Be³⁺ in an anisotropic trap, m = 2: a short moment bootstrap, with its complete proof

An electron moves at distance r from a charge 4 fixed at the origin, and at distance ρ from the z axis. A harmonic trap centred on the origin has frequency 2.5 along z and 0.6 across. E is the lowest level with angular momentum 2 about the z axis. In atomic units
  H = −∇²/2 + V, with V = −4/r + 9ρ²/50 + 25z²/8.
A large variational calculation gives a computed E, which guides the searches but is not used in the proofs. The task is to bound E from both sides without a basis set, by a proof that can be checked by hand.

The configurations are 0 ≤ ρ ≤ r, and V = −4/r + 25r²/8 − 589ρ²/200. The lowest state is unique and has no nodes beyond those that its symmetry forces, so it is χ times a function of r and ρ, where χ = (x + iy)². As ∇²χ = 0, ∇²(χf) = χΔf, where Δf = ∇²f + 2∇χ·∇f/χ. Then
  |∇r|² = 1, |∇ρ|² = 1, ∇r·∇ρ = ρ/r, Δr = 6/r, Δρ = 5/ρ.

Let ψ be the lowest state, ⟨X⟩ the mean of X with weight |ψ|², and g = ∇ ln(ψ/χ). For any function f, ⟨f(H − E)⟩ = 0, which after integrating by parts reads
  ⟨f|g|²/2 + f(V − E) − Δf/4⟩ = 0.
For any vector field Y, integrating by parts gives
  ⟨Y·g + div Y/2⟩ = 0,
where div includes the weight |χ|², so that div(h∇v) = ∇h·∇v + hΔv. Here Y and ∇f must stay bounded near the charges, have no jumps, and grow at most like a power, so that no boundary term is left. The bootstrap keeps a few of these identities, forgets that they come from a wave function, and allows any probability distribution of the configuration and of g that satisfies them. The bound is the lowest energy of any allowed distribution. An identity that this distribution already satisfies can't improve it alone. One that it violates may not either, if other distributions tie with it. To prove a bound, add the identities with multipliers, so that f and Y become sums, and κ multiplies the virial theorem, ⟨|g|²/2 − V′/2⟩ = 0, where V′ is the derivative of V with respect to a dilation, which multiplies each term by its degree in length. Completing the square in g gives
  ⟨f(V − E) − κV′/2 − Δf/4 + div Y/2 − |Y|²/(2(f + κ))⟩ ≤ 0, provided that f ≥ 0 and f + κ ≥ 0.
So if the function in these brackets is nowhere negative with E₀ in place of E, then (E − E₀)⟨f⟩ ≥ 0, and E ≥ E₀. “Proved” means that this was verified rigorously for all configurations by Bernstein subdivision. Proved bounds are rounded outwards. Limits are for ε → 0⁺, and a vanishing probability can still add to a mean that is large there. The distributions are rounded, so they meet even the kept identities only to within about 3% of their terms.

Each round scans a list of 11 simple identities for single additions, taking each f with its matching Y. It also looks for groups, by adding all the identities up to some degree and, if they gain, dropping the least useful in turn. It sets aside additions that gain too little, are numerically doubtful, or would bring more than 6 new identities or 11 in all. Of the rest it keeps the one with the largest estimate of ln(old gap/new gap)/(n + 1), even if another has a better bound. Here n is the number of identities added, and the gap is to the computed E. Any other additions shown are picked afterwards, and only if their bounds are worse and don't nearly tie. The tests on the distributions also come afterwards, and play no part in the choice.

Start with (1) and (2):
  (1) f = 1: ⟨|g|²⟩/2 − 4⟨1/r⟩ + 25⟨r²⟩/8 − 589⟨ρ²⟩/200 − E = 0.
  (2) Y = ∇r: ⟨∇r·g⟩ + 3⟨1/r⟩ = 0.
With f = 1 and Y = 1.8∇r, E ≥ −0.29 is proved.
The allowed distribution with the lowest energy is about this one (computed), which no wave function has:
  probability 1 at r = 1.62, ρ = 1.62 (perpendicular to the axis), with g = −1.8∇r

Round 1. Some of the candidate identities, tested on this distribution with E = −0.29:
  (3) Y = ρ∇ρ: ⟨ρ∇ρ·g⟩ + 3 = 0.
    Here the left side is −2.92 + 3.00 ≈ 0.08.
  (4) Y = r∇r: ⟨r∇r·g⟩ + 7/2 = 0.
    Here the left side is −2.92 + 3.50 ≈ 0.58.
  (5) f = ρ²: ⟨ρ²|g|²⟩/2 − 3 − 4⟨ρ²/r⟩ + 25⟨r²ρ²⟩/8 − 589⟨ρ⁴⟩/200 − E⟨ρ²⟩ = 0.
    Here the left side is 4.3 − 3.0 − 6.5 + 21.5 − 20.3 + 0.8 ≈ −3.2.
  (6) Y = ρ²∇r: ⟨ρ²∇r·g⟩ + 4⟨ρ²/r⟩ = 0.
    Here the left side is −4.72 + 6.48 ≈ 1.76.
  (7) f = r: ⟨r|g|²⟩/2 − 3⟨1/r⟩/2 − 4 + 25⟨r³⟩/8 − 589⟨rρ²⟩/200 − E⟨r⟩ = 0.
    Here the left side is 2.6 − 0.9 − 4.0 + 13.3 − 12.5 + 0.5 ≈ −1.0.
Adding identities to those kept so far would give (computed):
  (3) and (4): E ≥ 0.47
  (5) and (6): E ≥ −0.06
  (4) and (7): E ≥ −0.12
  (3): no gain (meaning under about 1% of what is left to gain)
  (4): E ≥ −0.12
Keep (3) and (4). The optimum is near f = 1 and Y = (1.43 + 1.57r)∇r − 1.25ρ∇ρ.
The search goes on, and adds identities in two more rounds. A short proof is then sought for each round in turn, from the last back, and this is the latest round that gives one. The best bound proved along the way, by Bernstein subdivision, is E ≥ 0.6782, with f = 1 + 0.872r + 0.02r², Y = (2.0747 + 1.737r + 2.5r²)∇r + (−0.435ρ − 2.03rρ)∇ρ and κ = 0.26.

For a short proof, settle for E₀ = 0.45. Try larger and larger scales for the multipliers, rounding them to whole numbers one at a time and optimizing the rest again. The shortest proof found has f = 14 and Y = (21 + 22r)∇r − 18ρ∇ρ. Then
  Δf = 0
  div Y = 126/r + 46
  |Y|² = (21 + 22r)² − 36ρ²(21 + 22r)/r + 324ρ²
  U = f(V − E₀) − Δf/4 + div Y/2 = 7/r + 16.7 + 43.75r² − 41.23ρ²
No term of f is negative, so it remains to show that 2fU ≥ |Y|². Multiply by D = 50r, which is positive:
  2DU = 700 + 1670r + 4375r³ − 4123rρ²
  D|Y|² = 22050r + 46200r² − 37800ρ² + 24200r³ − 23400rρ²
  N = D(2fU − |Y|²) = 9800 + 1330r − 46200r² + 37800ρ² + 37050r³ − 34322rρ²
Put ρ = rv, with r ≥ 0 and 0 ≤ v ≤ 1. Then
  N = 9800 + 1330r − 46200r² + 37050r³ + 37800r²v² − 34322r³v²
    Its terms come closest to cancelling near r = 2, v² = 1, so try simple squares, including some that are small there, and choose among them by linear programming:
    = 2287r(1 − v²)(7 − 9r)²/5 + 6090(1 − r)²(1 − v²) + 300v²(2 − r)²(8 + 9r) + 742(1 − v²)(5 − 6r)²/5 + 7r/5 + 200v² + 3r³/5 + 643rv²/5 + 137r³v²/5
In the final forms, every term is a product of squares and of factors that are nonnegative in the allowed ranges, so N ≥ 0 everywhere, and E ≥ 0.45.

For an upper bound, try ψ = χP exp(−S), with S = αr and P a polynomial. With the parameters optimized (computed), a constant polynomial gives 1.136. Add up to three more terms, one at a time, for as long as each closes at least 5% of the gap to the computed E and leaves the working short.
For the first of them, eight candidates are tried. The best, and a few of those that do clearly worse, would give:
  r: 1.045
  r²: 1.030
  rρ²: 0.804
  r⁴: 1.065
Keep rρ².
The other seven are tried for the next term, and are listed in the same way:
  ρ²: 0.803
  r²: 0.804
  r: 0.801
  r⁴: 0.755
Keep r⁴.
The other six are tried for the next term, and are listed in the same way:
  r³: 0.753
  ρ⁴: 0.752
  r: 0.745
Keep r.

Take S = 7r/2 and P = 1 + 5rρ² − r⁴ + 2r. By the variational principle E ≤ ⟨WP² + |∇P|²/2⟩/⟨P²⟩, where ⟨X⟩ is now the mean of X with weight |χ|² exp(−2S). Here
  W = V + ΔS/2 − |∇S|²/2 = 13/(2r) − 49/8 + 25r²/8 − 589ρ²/200
  P² = 1 + 4r + 4r² + 10rρ² − 2r⁴ + 20r²ρ² − 4r⁵ + 25r²ρ⁴ − 10r⁵ρ² + r⁸
  |∇P|²/2 = 2 + 30ρ² − 8r³ + 50r²ρ² + 125ρ⁴/2 − 60r³ρ² + 8r⁶
Averaged over directions with weight |χ|², ρ² → 6r²/7, ρ⁴ → 16r⁴/21 and ρ⁶ → 160r⁶/231. The radial integral has the weight r⁶, with r from 0 to ∞. Every integrand is then a polynomial times an exponential, and ∫rⁿ exp(−kr) = n!/kⁿ⁺¹.
With the exact means, ⟨P²⟩ ≈ 79.46 and ⟨WP² + |∇P|²/2⟩ ≈ 59.38, which proves E ≤ 0.748.

Together, 0.45 ≤ E ≤ 0.748, a window of 0.298.